Which of P, Q, G, T1 and T2 are needed: the valence electrons of BSe at 3.45 Å

BSe, with its nuclei 3.45 Å apart along z. We keep 9 electrons in 8 localized ROHF/def2-TZVP orbitals of the doublet, and freeze the other 30. Filled in the mean field: 1 = s(B), 2 = s(Se), 3 = px(Se), 4 = py(Se). Half filled: 5 = σ(B–Se). Empty: 6 = px(B), 7 = py(B), 8 = σ*(B–Se).

H = Σ h_pq E_pq + ½ Σ (pq|rs)(E_pq E_rs − δ_qr E_ps), where E_pq = a_p†a_q + b_p†b_q, and a and b annihilate up and down electrons. Our bounds are for this finite model, defined by these rounded integrals, with h_pq = h_qp, (pq|rs) = (qp|rs) = (rs|pq) and all others zero. Repulsion integrals under 4 were replaced by their mean field. All energies are in millihartree.
h11 = −2287, h22 = −3318, h33 = −2722, h44 = −2722, h55 = −2157, h66 = −2018, h77 = −2018, h88 = −2683, h12 = −14, h15 = −169, h18 = −6, h28 = 93, h36 = 28, h47 = 28, h58 = 233
(11|11) = 463, (11|22) = 156, (11|33) = 152, (11|44) = 152, (11|55) = 407, (11|66) = 453, (11|77) = 453, (11|88) = 207, (22|22) = 483, (22|33) = 426, (22|44) = 426, (22|55) = 190, (22|66) = 149, (22|77) = 149, (22|88) = 400, (33|33) = 416, (33|44) = 369, (33|55) = 180, (33|66) = 147, (33|77) = 146, (33|88) = 349, (44|44) = 416, (44|55) = 180, (44|66) = 146, (44|77) = 147, (44|88) = 349, (55|55) = 392, (55|66) = 385, (55|77) = 385, (55|88) = 232, (66|66) = 479, (66|77) = 430, (66|88) = 197, (77|77) = 479, (77|88) = 197, (88|88) = 377
(15|15) = 84, (16|16) = 95, (17|17) = 95, (18|18) = 16, (23|23) = 93, (24|24) = 93, (25|25) = 11, (28|28) = 82, (34|34) = 23, (38|38) = 22, (48|48) = 22, (56|56) = 21, (57|57) = 21, (58|58) = 59, (67|67) = 25, (68|68) = 5, (78|78) = 5
(11|15) = −8, (11|18) = 30, (11|25) = 15, (11|28) = −23, (11|36) = 10, (11|47) = 10, (11|58) = 95, (22|15) = 33, (22|18) = −11, (22|25) = −12, (22|36) = −13, (22|47) = −13, (22|58) = −83, (33|15) = 30, (33|18) = −8, (33|25) = −10, (33|28) = −5, (33|36) = −13, (33|47) = −10, (33|58) = −68, (44|15) = 30, (44|18) = −8, (44|25) = −10, (44|28) = −5, (44|36) = −10, (44|47) = −13, (44|58) = −68, (55|15) = −7, (55|18) = 19, (55|25) = 14, (55|28) = −25, (55|36) = 7, (55|47) = 7, (55|58) = 74, (66|15) = −13, (66|18) = 29, (66|25) = 13, (66|28) = −21, (66|36) = 11, (66|47) = 9, (66|58) = 89, (77|15) = −13, (77|18) = 29, (77|25) = 13, (77|28) = −21, (77|36) = 9, (77|47) = 11, (77|58) = 89, (88|15) = 34, (88|25) = −4, (88|28) = −7, (88|36) = −7, (88|47) = −7, (88|58) = −55
(12|28) = −7, (15|18) = 29, (15|28) = −8, (15|58) = −13, (16|23) = 5, (16|56) = −6, (16|68) = 9, (17|24) = 5, (17|57) = −6, (17|78) = 9, (18|58) = 13, (23|26) = −5, (23|35) = −4, (24|27) = −5, (24|45) = −4, (25|28) = −28, (25|58) = 6, (28|58) = −4, (35|38) = −8, (36|58) = 6, (45|48) = −8, (47|58) = 6, (56|68) = 8, (57|78) = 8

We want the energy E of the lowest doublet to within 5. In which order should the standard conditions be added, and which make others redundant? The variational 2-RDM (two-electron reduced density matrix) lower bound, or bootstrap, is a semidefinite program. Its unknowns are the one- and two-body moments (expectation values), and it minimizes ⟨H⟩ under conditions that the true state meets. The moments that it finds, the minimizer, need not be those of any state. They can be taken real, and averaged over spin rotations and the changes of orbitals' signs that leave H unchanged. For an open shell, averaging over rotations makes the program smaller but the bound weaker. They obey the sum rules ⟨N⟩ = 9, ⟨E_pq N⟩ = 9⟨E_pq⟩ and ⟨S²⟩ = ¾. The usual conditions are ⟨O†O⟩ ≥ 0 for every O that removes two electrons (the P condition), adds two (Q) or moves one (G), and each splits into a singlet and a triplet block by the spin of O. We start with P alone. We leave aside doublet T2, which is by far the largest block. At each step we try several further conditions, and keep the cheapest that meets the target, or else the cheapest that gains at least three quarters as much as the best.

For orbital 1, say, α1 = a1†a1, β1 = b1†b1, α1′ = 1 − α1, n1 = E11, m1 = 2 − n1, q1 = n1 − 1, S1 is its spin, and z1 and s1 project on zero and single occupation. A configuration lists the number of electrons in each orbital. The upper bound comes from a trial state, here an equal mixture of the two degenerate lowest doublet eigenvectors, at −14453.343. Its main configurations, with their weights rounded down, are 22211001 30.6%, 22121001 30.6%, 22212000 13.3%, 22122000 13.3%, 22110102 1.7%, 22110012 1.7%. Numbers are computed in floating point unless they are called proved. Proved bounds are rounded outwards. Unproved energies and gains can be off by 1 in their last digit, as we round them so that they add up. Working uses the printed numbers, an expectation value given without working uses the unrounded moments, and a 0 may be a small number rounded.

Step 1. P alone gives −19825.398, which leaves a gap of 5372.055. We show a few of the moments, rounded, in units of 10⁻³. We mostly pick ones that differ a lot from the trial state's, or that a test below depends on.
moment | meaning | trial state | minimizer
m2 | holes in s(Se) | 1 | −2353
z2 | s(Se) empty | 0 | −3351
m1m2 | holes in s(B) times holes in s(Se) | 0 | 20105
m2m3 | holes in s(Se) times holes in px(Se) | 0 | −4725
S1·S2 | spin correlation of s(B) and s(Se) | 0 | −3071
E51 | an electron from s(B) to σ(B–Se) | −18 | −802
E82 | an electron from s(Se) to σ*(B–Se) | 17 | 625
Against the trial state, the minimizer changes the terms of H that move no electrons by −5127.17. Among the others, it saves most on moving an electron from s(B) to σ(B–Se) (−154.30), then an electron from s(Se) to σ*(B–Se) (−112.53), then an electron from s(Se) to σ(B–Se) (−87.04).

To find the numbered tests, we scan thousands of simple inequalities at the minimizer, and pick a few that it breaks, favouring short ones with a large estimated gain.

(1) This tests a diagonal element of G on s(Se), with u = α2′.
⟨u†u⟩ = ⟨α2′⟩ = −1176, which is impossible. The trial state gives 0.4.

(2) This tests a diagonal element of Q on s(Se) and px(Se), with u = b2†b3†.
⟨u†u⟩ = ⟨β2′β3′⟩ = −1181, which is impossible. The trial state gives 0.1.

Erdahl's T1 condition is ⟨O†O + OO†⟩ ≥ 0 for any sum O of products of three annihilators. The three-body terms cancel. T2 is like T1, but for products of a creator followed by two annihilators. Doublet or quartet limits O to that spin.
A condition's cost is its number of Lagrange multipliers: one for an equation or inequality, and r(r + 1)/2 for each spin block with r rows, which makes 6304 for P, Q and G. Its least eigenvalue is that of its matrix at the current minimizer, in the moments' units, with a row for each distinct product of operators. Its gain is the rise in the bound when we add it and solve again.
condition | cost | least eigenvalue | gain
singlet Q | 666 | −3473 | 2813.796
triplet Q | 406 | −1263 | 2333.455
singlet G | 2080 | −15595 | 4943.221
triplet G | 2080 | −7675 | 3117.541
doublet T1 | 14196 | −3478 | 3005.176
quartet T1 | 1596 | −1268 | 2174.388
quartet T2 | 25200 | −7703 | 3413.184
We keep singlet G, and the gap falls to 428.834.

Step 2.
moment | meaning | trial state | minimizer
m2 | holes in s(Se) | 1 | −1397
z2 | s(Se) empty | 0 | 2055
m2q5 | holes in s(Se) times excess electrons in σ(B–Se) | 0 | 1101
S1·S2 | spin correlation of s(B) and s(Se) | 0 | −646
E32² | a pair from s(Se) to px(Se) | 0 | −856

(3) This tests the spins and occupations of s(Se) and σ(B–Se) with the Q operators u = a2†b5† and v = b2†a5†.
⟨u†u⟩ = ⟨α2′β5′⟩ = ⟨α2′ − α2′β5⟩ = −699 − (−104) = −595, which is already impossible
⟨v†v⟩ = ⟨β2′α5′⟩ = ⟨β2′ − β2′α5⟩ = −699 − (−104) = −595, which is already impossible
⟨u†v⟩ = ⟨−a2†b5†b2a5⟩ = −59
For O = u + v, ⟨O†O⟩ = −595 + (−595) + 2(−59) = −1308, which is impossible. The trial state gives 0.1.

(4) This tests the spins and occupations of s(B) and s(Se) with the G operators u = β2′ and v = α1.
⟨u†u⟩ = ⟨β2′⟩ = −699, which is already impossible
⟨v†v⟩ = ⟨α1⟩ = ⟨1 − α1′⟩ = 1000 − 347 = 653
⟨u†v⟩ = ⟨β2′ − α1′β2′⟩ = −699 − 159 = −858
For O = 6u + v, ⟨O†O⟩ = 36(−699) + 653 + 12(−858) = −34807, which is impossible. The trial state gives 959.

condition | cost | least eigenvalue | gain
singlet Q | 666 | −646 | 75.728
triplet Q | 406 | −686 | 298.130
triplet G | 2080 | −2872 | 336.777
doublet T1 | 14196 | −621 | 208.849
quartet T1 | 1596 | −538 | 167.614
quartet T2 | 25200 | −3242 | 344.725
We keep triplet Q, and the gap falls to 130.704.

Step 3.
moment | meaning | trial state | minimizer
q5 | excess electrons in σ(B–Se) | 244 | −235
z1 | s(B) empty | 56 | 472
z3 | px(Se) empty | 1 | −115
E85 | an electron from σ(B–Se) to σ*(B–Se) | −509 | −604
E32² | a pair from s(Se) to px(Se) | 0 | −209

(5) An orbital that is empty or doubly occupied acts as a spin ½ (Anderson's pseudospin), which adding a pair flips. W = ¼[(n2 − 1)(n3 − 1) − (E23² + E32²)] is a product of the pseudospins of s(Se) and px(Se). It is ¼ or −¾ if neither is singly occupied, and otherwise 0. So W ≤ ¼(1 − s3).
⟨¼(1 − s3) − W⟩ = ⟨¼ m2 + ½ z3 − ¼ m2m3 + ½ E32²⟩ = ¼(47) + ½(−115) − ¼(27) + ½(−209) = −157, which is impossible. The trial state gives 0.5.

(6) This tests a diagonal element of T2 on s(B) and σ(B–Se), with u = b1†a1a5, writing (u,v) for ⟨u†v + vu†⟩.
(u,u) = ⟨α1β1′α5 + α1′β1α5′⟩ = ⟨α1′ − α1′β1′ − α1′α5 + β1′α5⟩ = 113 − 472 − 112 + 121 = −350, which is impossible. The trial state gives 1.

condition | cost | least eigenvalue | gain
singlet Q | 666 | −269 | 71.105
triplet G | 2080 | −403 | 40.062
doublet T1 | 14196 | −224 | 59.615
quartet T1 | 1596 | −107 | 19.003
quartet T2 | 25200 | −478 | 48.713
We keep singlet Q, and the gap falls to 59.599.

Step 4.
moment | meaning | trial state | minimizer
q5 | excess electrons in σ(B–Se) | 244 | −148
z1 | s(B) empty | 56 | 347
m1n6 | holes in s(B) times electrons in px(B) | 111 | 382
m1n7 | holes in s(B) times electrons in py(B) | 111 | 382
E85 | an electron from σ(B–Se) to σ*(B–Se) | −509 | −697
Against the trial state, the minimizer changes the terms of H that move no electrons by +85.94. Among the others, it saves most on moving an electron from σ(B–Se) to σ*(B–Se) (−58.09), then a pair from s(B) to σ(B–Se) (−28.01), then a pair from s(B) to px(B) (−24.32).

(7) This tests the spins and occupations of s(B), px(B) and py(B) with the T1 operators u = a1b6a7 and v = b1a6a7.
(u,u) = ⟨α1β6α7 + α1′β6′α7′⟩ = ⟨α1′ − α1′β6 − α1′α7 + β6α7⟩ = 97 − 95 − 96 + 14 = −80, which is already impossible
(v,v) = ⟨β1α6α7 + β1′α6′α7′⟩ = ⟨β1′ − β1′α6 − β1′α7 + α6α7⟩ = 97 − 95 − 95 + 29 = −64, which is already impossible
(u,v) = ⟨−a1†b6†b1a6⟩ = −1
For O = 2u + v, (O,O) = 4(−80) + (−64) + 4(−1) = −388, which is impossible. The trial state gives 15.

(8) The spin of s(B) can't pair fully with py(B) and σ*(B–Se) at once. They have spin j ≤ 1, and its product with a spin ½ is at least −(j + 1)/2. So S1·(S7 + S8) ≥ −s1.
⟨s1 + S1·S7 + S1·S8⟩ = −499 + (−2) + (−13) = −514, which is impossible. The trial state gives 2.5.

condition | cost | least eigenvalue | gain
triplet G | 2080 | −273 | 29.850
doublet T1 | 14196 | −99 | 28.205
quartet T1 | 1596 | −72 | 16.836
quartet T2 | 25200 | −284 | 38.685
We keep triplet G, and the gap falls to 29.749.

Step 5.
moment | meaning | trial state | minimizer
q5 | excess electrons in σ(B–Se) | 244 | −73
z1 | s(B) empty | 56 | 108
m4n7 | holes in py(Se) times electrons in py(B) | 58 | 379
S3·S6 | spin correlation of px(Se) and px(B) | −18 | −150
E85 | an electron from σ(B–Se) to σ*(B–Se) | −509 | −695

(9) This tests a diagonal element of T2 on s(B) and σ*(B–Se), with u = b1†a1a8.
(u,u) = ⟨α1β1′α8 + α1′β1α8′⟩ = ⟨α1′ − α1′β1′ − α1′α8 + β1′α8⟩ = 116 − 108 − 84 + 63 = −13, which is impossible. The trial state gives 1.1.

(10) This tests a diagonal element of T1 on py(Se) and py(B), with u = a4b4a7.
(u,u) = ⟨α4β4α7 + α4′β4′α7′⟩ = ⟨α7 + α4′β4′ − α4′α7 − β4′α7⟩ = 149 + 1 − 145 − 45 = −40, which is impossible. The trial state gives 13.7.

condition | cost | least eigenvalue | gain
doublet T1 | 14196 | −51 | 5.691
quartet T1 | 1596 | −39 | 1.662
quartet T2 | 25200 | −54 | 8.846
The last addition has cut the gain of quartet T1 from 16.836 to 1.662. We keep quartet T2, and the gap falls to 20.903.

We stop here, at our limit of five steps.

The bound falls short of the target.

T2′ extends T2 by letting each of its two squares add its own single annihilators, on any of the same orbitals, to O.
We are left with singlet P, triplet P, singlet G, triplet Q, singlet Q, triplet G and quartet T2, which cost 31504 and leave 20.903. For comparison, P, Q and G leave 29.749, and all nine blocks leave 19.333. Adding all of T2′ to those, at a cost of 164856, would leave 9.942.

For the member of the multiplet with Sz = S, which S₊ annihilates, instead of the average over rotations, P, Q and G alone would cost 18200 and leave an energy gap of 24.689.

For the conditions that we kept, the Lagrange multipliers write H as a constant plus terms with nonnegative expectation values (a sum-of-squares certificate, too long to print). Rounding them and the trial state, checking in exact arithmetic and rounding the result outwards proves −14474.247 ≤ E ≤ −14453.343.
Evaluating the certificate in the trial state shows where the remaining gap is, rounded so as to add up: 4.339 in singlet P, 0.012 in triplet P, 7.209 in singlet G, 0.140 in triplet Q, 3.425 in singlet Q, 0.173 in triplet G and 5.605 in quartet T2.